Spin conditions in density-matrix bounds: BeB at 2.4 Å, (5e, 8o)

The bond is stretched from 1.97 to 2.4 Å. H is the Coulomb Hamiltonian of 5 electrons in the 8 natural orbitals of a CASSCF/STO-3G solution, averaged equally over ²A₁ and ⁴B₂, with 2 inner orbitals (2 a₁) kept full. This finite model is defined by its integrals in double precision, and its lower bounds say nothing about the continuum.

Orbitals (C2v labels; main atomic weights):
1 (a₁): σ; B 2s 64%, Be 2s 26%
2 (a₁): mixed σ; Be 2s 43%, B 2s 33%
3 (a₁): nonbonding σ; B 2p 48%, Be 2p 26%
4 (b₂): π; B 2p 83%, Be 2p 17%
5 (a₁): σ*; Be 2p 71%, B 2p 21%
6 (b₂): π*; Be 2p 83%, B 2p 17%
7 (b₁): π; B 2p 82%, Be 2p 18%
8 (b₁): π*; Be 2p 82%, B 2p 18%

The determinant Φ with occupations |22100000⟩ and unpaired spins up lies at −38.5124 hartree. E is H's lowest doublet eigenvalue, in millihartree (mEh) from there, and −E will be called the correlation energy. How much does each way of imposing the spin tighten the lower bound, and can the bounds order the doublet and the quartet of this H?

Energy bounds are rounded outwards (lower ones down, upper ones up). The gaps and percentages that follow come from the printed numbers.

⟨H⟩ is linear in the one- and two-electron density matrices (the moments), so its minimum under conditions that every state obeys is a lower bound, here certified in interval arithmetic. The minimizing moments are called the optimum. With annihilators a, occupations n = a†a and their total N, ⟨B†B⟩ ≥ 0 for any linear combination B of monomials aa (D), a†a† (Q) or a†a (G). For aaa (T1) or a†aa (T2), the three-electron terms cancel in ⟨B†B + BB†⟩ ≥ 0. T2′ is ⟨B†B + CC†⟩ ≥ 0, where C is of type a†aa and B adds single annihilators to it.

Full CI (264 ²A₁ functions) gives a state Ψ with the leading weights |22100000⟩ 0.826, |21101000⟩ 0.032, |11100011⟩ 0.015, |11110100⟩ 0.014, |20100020⟩ 0.011, |20120000⟩ 0.011 and occupations 1.893, 1.815, 0.974, 0.072, 0.067, 0.054, 0.072, 0.054. Another doublet lies only about 7.7 mEh higher, so an optimum may resemble a mixture of states more than Ψ. Ψ proves E ≤ −101.76 and is numerically exact, so a lower bound's gap to that is its own slack. The lowest quartet (⁴B₁, led by |21100010⟩ 0.867, |12100001⟩ 0.035) is at most −47.23 and the lowest sextet (⁶A₂, led by |11110010⟩ 0.889, |11100101⟩ 0.044) is at most 87.2.

With only ⟨X(N − 5)⟩ = 0, for X = 1 or a†a, every spin is admitted. ⟨X(S_z − 1/2)⟩ = 0 admits every S ≥ 1/2. ⟨S²⟩ = 3/4 can also be put on spin-averaged moments. One can also fix ⟨S²⟩ together with any S_z of the doublet. In the top component, S_z = 1/2, which is Ψ's and has 3 ↑ and 2 ↓ electrons, ⟨S₋S₊⟩ = 3/4 − 1/2×3/2 = 0, so ⟨XS₊⟩ = 0 as well.

Lower bounds on E, with gaps over the correlation energy (– was not run):
imposed | moments | DQG | DQG+T1 | DQG+T1+T2′ | seconds | ⟨S²⟩ at DQG
no spin | 352 | −143.4 (41%) | −139.5 (37%) | −111.69 (9.8%) | 0.1/0.2/1.6 | 0.94
S², averaged | 352 | −143.0 (41%) | −139.3 (37%) | −110.59 (8.7%) | 0.1/0.2/1.5 | 0.75
S_z = 1/2 alone | 876 | −132.9 (31%) | −127.7 (25%) | – | 0.6/1 | 1.07
S², S_z = 1/2, S₊ | 876 | −129.0 (27%) | −124.5 (22%) | −103.83 (2.0%) | 0.6/1.2/10 | 0.75

The top component closes 34% of the averaged DQG gap.

With S_z = 1/2 alone, the DQG optimum breaks ⟨XS₊⟩ = 0 for X = a†₃↓a₃↑.
term of XS₊ | Ψ | that optimum
a†₁↑a†₃↓a₃↑a₁↓ | −0.005 | 0.001
a†₂↑a†₃↓a₃↑a₂↓ | −0.005 | −0.014
n₃↓ − n₃↑n₃↓ | 0.026 | 0.090
a†₃↓a†₄↑a₄↓a₃↑ | 0.000 | 0.021
a†₃↓a†₅↑a₅↓a₃↑ | −0.016 | −0.012
a†₃↓a†₆↑a₆↓a₃↑ | 0.000 | −0.004
a†₃↓a†₇↑a₇↓a₃↑ | 0.000 | 0.021
a†₃↓a†₈↑a₈↓a₃↑ | 0.000 | −0.005
sum | 0.000 | 0.098

Even in the top component, the DQG optimum violates T1, for example on orbitals 1 [σ], 2 [mixed σ], 3 [nonbonding σ] and 5 [σ*]. Take B₁ = a₅↑a₃↑a₂↑ and B₂ = a₅↑a₂↑a₁↑ (braces are anticommutators).
rounded mean of | Ψ | DQG
{B₁†, B₁} = n₂↑n₃↑n₅↑ + (1−n₂↑)(1−n₃↑)(1−n₅↑) = 1 − n₂↑ − n₃↑ − n₅↑ + n₂↑n₃↑ + n₂↑n₅↑ + n₃↑n₅↑ | 0.0070 | 0.0090
{B₂†, B₂} = n₁↑n₂↑n₅↑ + (1−n₁↑)(1−n₂↑)(1−n₅↑) | 0.0299 | 0.0023
{B₁†, B₂} = −[n₂↑n₅↑ − (1−n₂↑)(1−n₅↑)]a†₃↑a₁↑ = (1 − n₂↑ − n₅↑)a†₃↑a₁↑ | 0.0088 | −0.0074
In the last column the cross term's size exceeds the Cauchy–Schwarz limit √(0.0090×0.0023) = 0.0045. For B = B₁ + B₂, ⟨B†B + BB†⟩ = 0.0090 + 0.0023 − 2×0.0074 = −0.0035, against 0.0545 in Ψ. Alone, this 2×2 block gains next to nothing.

There too, the DQG optimum violates T2, for example on orbitals 1 [σ], 3 [nonbonding σ] and 5 [σ*]. For B = a†₃↓a₅↑a₁↑, {B†, B} = n₁↑(1−n₃↓)n₅↑ + (1−n₁↑)n₃↓(1−n₅↑) = n₃↓ − n₁↑n₃↓ + n₁↑n₅↑ − n₃↓n₅↑ has the mean 0.012 in Ψ, but −0.006 in that optimum. Alone, this inequality gains next to nothing.

With averaged moments, the DQG optimum violates T1, for example on orbitals 2 [mixed σ] and 3 [nonbonding σ]. For B = a₃↓a₃↑a₂↑, {B†, B} = n₂↑n₃↑n₃↓ + (1−n₂↑)(1−n₃↑)(1−n₃↓) = 1 − n₂↑ − n₃↑ − n₃↓ + n₂↑n₃↑ + n₂↑n₃↓ + n₃↑n₃↓ has the mean 0.013 in the averaged Ψ, but −0.007 in that optimum.

The quartet is bounded with averaged moments and ⟨S²⟩ = 15/4. With the top component's bounds and the two trial energies, that encloses its height above the doublet.
conditions | quartet ≥ | at least | at most
DQG | −97.2 | −97.2 − (−101.76) = 4.56 | −47.23 − (−129.0) = 81.77
DQG+T1 | −89.5 | −89.5 − (−101.76) = 12.26 | −47.23 − (−124.5) = 77.27
DQG+T1+T2′ | −68.2 | −68.2 − (−101.76) = 33.56 | −47.23 − (−103.83) = 56.60
DQG proves that the doublet is the lower of the two in these orbitals, and the last rung pins the splitting to a width of 23.04, or 42% of the trial energies' difference.